Moment hierarchy for a compass-type model on a six-coordinated trigonal net, K = (1, 1)

Spins 1/2 with Pauli matrices σ = (X, Y, Z) sit on an infinite six-coordinated trigonal net. Its 3D cell has three sites (A1 to A3), and A2(−1,−1,0) is A2 shifted by (−1,−1,0) cells. Each cell's nine bonds form two symmetry classes:
class 1, K₁ = 1: x-bonds A1–A2(−1,−1,0), A1–A3(0,0,−1), A2–A3; y-bonds A1–A2, A1–A3(−1,0,0), A2–A3(0,1,−1) (making a connected net)
class 2, K₂ = 1: z-bonds A1–A1(1,0,0), A2–A2(0,1,0), A3–A3(0,0,1) (making chains)
H = Σ K σᵞᵢσᵞⱼ counts each bond once. Here γ is the bond's own axis. Bound the ground-state energy per site, e.

Bounds and proved ranges are rounded outwards (lower ends down, upper ends up). Gaps and percentages come from the printed numbers.

Let k₁, k₂ be the means of ⟨σᵞσᵞ⟩ over each class. Then e = 2k₁ + k₂. A symmetry that permutes the bonds' axes permutes X, Y and Z with them, by a rotation that includes time reversal if the permutation is odd. Squares give a first bound. Products are symmetrized, so that anticommuting strings cancel, and a string outside H is bounded by ±1.
Call A1 site 0 and A3(0,0,−1), A2(−1,−1,0), A2, A3(−1,0,0), A1(1,0,0), A1(−1,0,0) sites 1 to 6, with T₁ = X₀X₁+X₀X₂+Y₀Y₃+Y₀Y₄ and T₂ = Z₀Z₅+Z₀Z₆. For V = 3.5 + T₁ + T₂,
  0 ≤ V² = 12.25 + 7T₁ + 7T₂ + T₁² + 2T₁T₂ + T₂².
On average T₁ = 4k₁, T₂ = 2k₂, T₁² ≤ 8, T₁T₂ = 0 and T₂² ≤ 4, so 28k₁ + 14k₂ ≥ −24.25.
Multiplying by 1/14 gives e ≥ −1.7322.

Any state bounds e from above. These repeat a unit along the given cell vectors, perhaps with commuting or disjoint gates on top, so that interval arithmetic can evaluate them on the infinite lattice.
optimized unit | repeated by | e ≤
six unentangled spins | (1,1,0) (1,0,−1) (0,1,−1) | −1 + 10⁻⁶
six spins with 18 commuting gates exp(−iθSᶻSᶻ), one a bond, in local axes | (1,1,0) (1,0,−1) (0,1,−1) | −1.2286
one 12-site cluster | (1,1,−2) (1,0,1) (0,1,1) | −1.1467
one 12-site cluster joined by three 4-site gates | (1,0,1) (1,0,−1) (0,2,0) | −1.2073

The matrix ⟨P†Q⟩ over any list of operators is positive semidefinite in every state. A ground state averaged over symmetries keeps its energy, so entries can be equated under translations and 12 point operations, and many vanish or coincide by spin symmetries and time reversal. Optimizing over the remaining entries, or moments, is a semidefinite program, whose dual certificate is verified in interval arithmetic. The list is centred on A1, with 1 included, and reach is the sum of an operator's sites' distances from the centre, in bonds. For example, with A1, A3(0,0,−1), A2, A1(1,0,0) as sites 0 to 3, the matrix's real part includes
P \ Q | X₀ | X₁ | iY₀Z₃ | iZ₀Y₂
X₀ | 1 | k₁ | −k₂ | k₁
X₁ | k₁ | 1 | 0 | 0
iY₀Z₃ | −k₂ | 0 | 1 | 0
iZ₀Y₂ | k₁ | 0 | 0 | 1

rung | operators added (how many) | moments | e ≥ | relative gap to −1.2286 | uncertified k₁, k₂ | seconds
1 | X, Y, Z to reach 1 (21); H's own bond strings to reach 1 (6) | 4 | −1.7321 | 41% | −0.58, −0.58 | <0.1
2 | X, Y, Z to reach 4 (591); H's own bond strings to reach 5 (138) | 496 | −1.7321 | 41% | −0.58, −0.58 | 0.4
3 | other Pauli strings on bonds to reach 5 (1104) | 634 | −1.4239 | 16% | −0.47, −0.48 | 0.6
4 | products of spins two steps apart to reach 2 (333) | 1136 | −1.3900 | 13% | −0.46, −0.46 | 1
5 | three-spin products to reach 2 (405) | 1364 | −1.3890 | 13% | −0.46, −0.46 | 2
6 | other Pauli strings on bonds to reach 7 (2976); products of spins two steps apart to reach 4 (1917); three-spin products to reach 4 (1539) | 3734 | −1.3653 | 11% | −0.45, −0.46 | 21
Three-spin products live on connected triples.

Starting from rung 5's −1.3890, each group of operators is either dropped or extended by one shell, and the extensions' gains were used to choose rung 6:
operators | e ≥ if dropped | next reach (how many) | moments | e ≥ if extended
X, Y, Z | −1.4486 | not run | – | –
H's own bond strings | −1.3891 | 7 (372) | 2527 | −1.3887
other Pauli strings on bonds | −1.4413 | 7 (2976) | 1610 | −1.3841
products of spins two steps apart | −1.4161 | 4 (1917) | 2415 | −1.3862
three-spin products | −1.3900 | 3 (1215) | 1482 | −1.3847
Dropping X, Y, Z costs most, 0.0596 or 37% of that rung's gap. Of the extensions that were run, that of other Pauli strings on bonds gains most, 0.0049 or 3.1% of that rung's gap.

Rung 6 raises the −1.7322 worked out above to −1.3653, with a separate certificate that isn't printed. So −1.3653 ≤ e ≤ −1.2286, which is 0.2286 to 0.3653 below the unentangled state's −1. Diagonalizing 12 sites with periods (1,1,−2) (1,0,1) (0,1,1) gives an uncertified −1.3544. Minimizing and maximizing a mean under rung 5 and e ≤ −1.2286 bounds it too.
symmetry-averaged mean | rung 6, uncertified | best trial state | proved range
k₁ | −0.454 | −0.209 | −0.599 to −0.153
k₂ | −0.457 | −0.810 | −0.923 to −0.030

At other values of K₂, rung 5 and a state with commuting gates, its repeating unit and angles chosen afresh for each row, give these bounds, beside the rung's uncertified means:
K₂ | e ≥ | e ≤ | relative gap | k₁ | k₂
0.25 | −1.2099 | −1.1279 | 7.3% | −0.59 | −0.08
0.5 | −1.2415 | −1.1485 | 8.1% | −0.58 | −0.17
0.75 | −1.2976 | −1.1822 | 9.8% | −0.54 | −0.28
1.25 | −1.5343 | −1.4386 | 6.7% | −0.34 | −0.68
1.5 | −1.7219 | −1.6599 | 3.7% | −0.26 | −0.80
2 | −2.1527 | −2.1221 | 1.4% | −0.17 | −0.90